A wire network of eight cells at flux 1/5 per square

· 1 · · ·
· 2 3 · ·
4 4 4 5 6
· 7 8 · ·

Equal digits mark the unit squares of one cell, and thin wires follow the cells' outlines. With f = 1/5 flux quanta per square, bound the lowest eigenvalue λ of (−i d/ds − a)², where a is the vector potential along a wire and junctions are Kirchhoff. In a superconductor, λ sets the Little–Parks shift of Tc.

Bounds are rounded outwards (lower ones down, upper ones up). Percentages come from the printed bounds.

From the picture's lower left corner, the junctions are at A(1, 3), B(2, 3), C(1, 2), D(2, 2), E(3, 2), F(4, 2), G(1, 1), H(2, 1), I(3, 1), J(4, 1), K(2, 0). A ring of length P whose flux is δ from an integer costs at least (2πδ/P)². Share out each wire's kinetic energy among rings:

cells enclosed | wires | P | flux | level | share | share×level ≥
1 | AB AB′ | 4 | 1/5 | π²/100 | 1/2 | 0.0493
3 | BD BE DE | 4 | 1/5 | π²/100 | 1/2 | 0.0493
4 | CD CG DE EI GH HI | 8 | 3/5 | π²/100 | 1/2 | 0.0493
6 | FJ FJ′ | 4 | 1/5 | π²/100 | 1/2 | 0.0493
7 | GH GK HK | 4 | 1/5 | π²/100 | 1/2 | 0.0493
8 | HI HK IK | 4 | 1/5 | π²/100 | 1/2 | 0.0493
1, 2 | AB′ AC BD CD | 6 | 2/5 | 4π²/225 | 1/2 | 0.0877
5, 6 | EF EI FJ′ IJ | 6 | 2/5 | 4π²/225 | 1/2 | 0.0877
2, 3, 4, 5, 7, 8 | AB AC BE CG EF FJ GK IJ IK | 14 | 8/5 | 4π²/1225 | 1/2 | 0.0161

No wire's shares may exceed 1 in all, and each wire collects share×level from every ring through it. The phase θ is for later.

wire | cells beside it | ℓ | θ = 2πf∫x dy | share used | cost per probability
AB | 1, 2 | 1 | 0 | 1 | 0.0493 + 0.0161 = 0.0654
AB′ | 1 | 3 | −2π/5 | 1 | 0.0493 + 0.0877 = 0.1370
AC | 2 | 1 | −2π/5 | 1 | 0.0877 + 0.0161 = 0.1038
BD | 2, 3 | 1 | −4π/5 | 1 | 0.0493 + 0.0877 = 0.1370
BE | 3 | 2 | −6π/5 | 1 | 0.0493 + 0.0161 = 0.0654
CD | 2, 4 | 1 | 0 | 1 | 0.0493 + 0.0877 = 0.1370
CG | 4 | 3 | 0 | 1 | 0.0493 + 0.0161 = 0.0654
DE | 3, 4 | 1 | 0 | 1 | 0.0493 + 0.0493 = 0.0986
EF | 5 | 1 | 0 | 1 | 0.0877 + 0.0161 = 0.1038
EI | 4, 5 | 1 | −6π/5 | 1 | 0.0493 + 0.0877 = 0.1370
FJ | 5, 6 | 1 | −8π/5 | 1 | 0.0493 + 0.0161 = 0.0654
FJ′ | 6 | 3 | −2π | 1 | 0.0493 + 0.0877 = 0.1370
GH | 4, 7 | 1 | 0 | 1 | 0.0493 + 0.0493 = 0.0986
GK | 7 | 2 | −2π/5 | 1 | 0.0493 + 0.0161 = 0.0654
HI | 4, 8 | 1 | 0 | 1 | 0.0493 + 0.0493 = 0.0986
HK | 7, 8 | 1 | −4π/5 | 1 | 0.0493 + 0.0493 = 0.0986
IJ | 5 | 1 | 0 | 1 | 0.0877 + 0.0161 = 0.1038
IK | 8 | 2 | −6π/5 | 1 | 0.0493 + 0.0161 = 0.0654

The cheapest wire bounds the whole, so λ ≥ 0.0654, set by AB, BE, CG, FJ, GK and IK. From above, London's trial state has constant modulus. If its phase winds (0, 0, 0, 1, 0, 0, 0, 0) times around the cells, its loop currents 2πj obey Kirchhoff's equations, with lengths as resistances and winding − flux as the source:

4j₁ − j₂ = −1/5
−j₁ + 4j₂ − j₃ − j₄ = −1/5
−j₂ + 4j₃ − j₄ = −1/5
−j₂ − j₃ + 8j₄ − j₅ − j₇ − j₈ = 1 − 3/5
−j₄ + 4j₅ − j₆ = −1/5
−j₅ + 4j₆ = −1/5
−j₄ + 4j₇ − j₈ = −1/5
−j₄ − j₇ + 4j₈ = −1/5

Thus j ≈ (−0.07083, −0.08331, −0.06915, 0.00673, −0.06487, −0.06622, −0.06442, −0.06442), and Σj×(right side) ≈ 0.09934. Times 4π², over the total length 27, this gives λ ≤ 0.1453. The windings (1, 0, 0, 1, 0, 0, 0, 0) give the next-lowest value, 0.3317.

Solving on each wire gives an exact count. The levels below k² number Σ⌊kℓ/π⌋ plus the negative pivots of the Hermitian matrix with diagonal Σ cot kℓ and off-diagonals −Σexp(iθ)/sin kℓ.

Here every kℓ is below π, so only the pivots count.

k | pivots, A to K | count
0.3734 | 5.59, 4.77, 3.71, 3.85, 6.06, 4.35, 3.52, 5.52, 5.75, 1.60, 0.0021 | 0
0.3735 | 5.59, 4.76, 3.71, 3.85, 6.06, 4.35, 3.52, 5.52, 5.74, 1.60, −0.0023 | 1

The count gives 0.139427 ≤ λ ≤ 0.139503. The rings reach 47% of that upper bound, and London's exceeds it by 4.2%.

The three methods at this and other fields:

flux f | rings' bound, best shares | λ | London's bound | windings
1/20 | 0.0123 | 0.0218 to 0.0219 | 0.0222 | (0, 0, 0, 0, 0, 0, 0, 0)
1/10 | 0.0386 | 0.0746 to 0.0747 | 0.0888 | (0, 0, 0, 0, 0, 0, 0, 0)
1/5 | 0.0696 | 0.139427 to 0.139503 | 0.146 | (0, 0, 0, 1, 0, 0, 0, 0)
3/10 | 0.0894 | 0.266 to 0.267 | 0.370 | (0, 1, 0, 1, 0, 0, 0, 0)
2/5 | 0.0631 | 0.299 to 0.300 | 0.497 | (0, 1, 0, 1, 1, 0, 0, 1)
1/2 | 0.131 | 0.317 to 0.318 | 0.532 | (0, 1, 0, 2, 0, 1, 0, 1)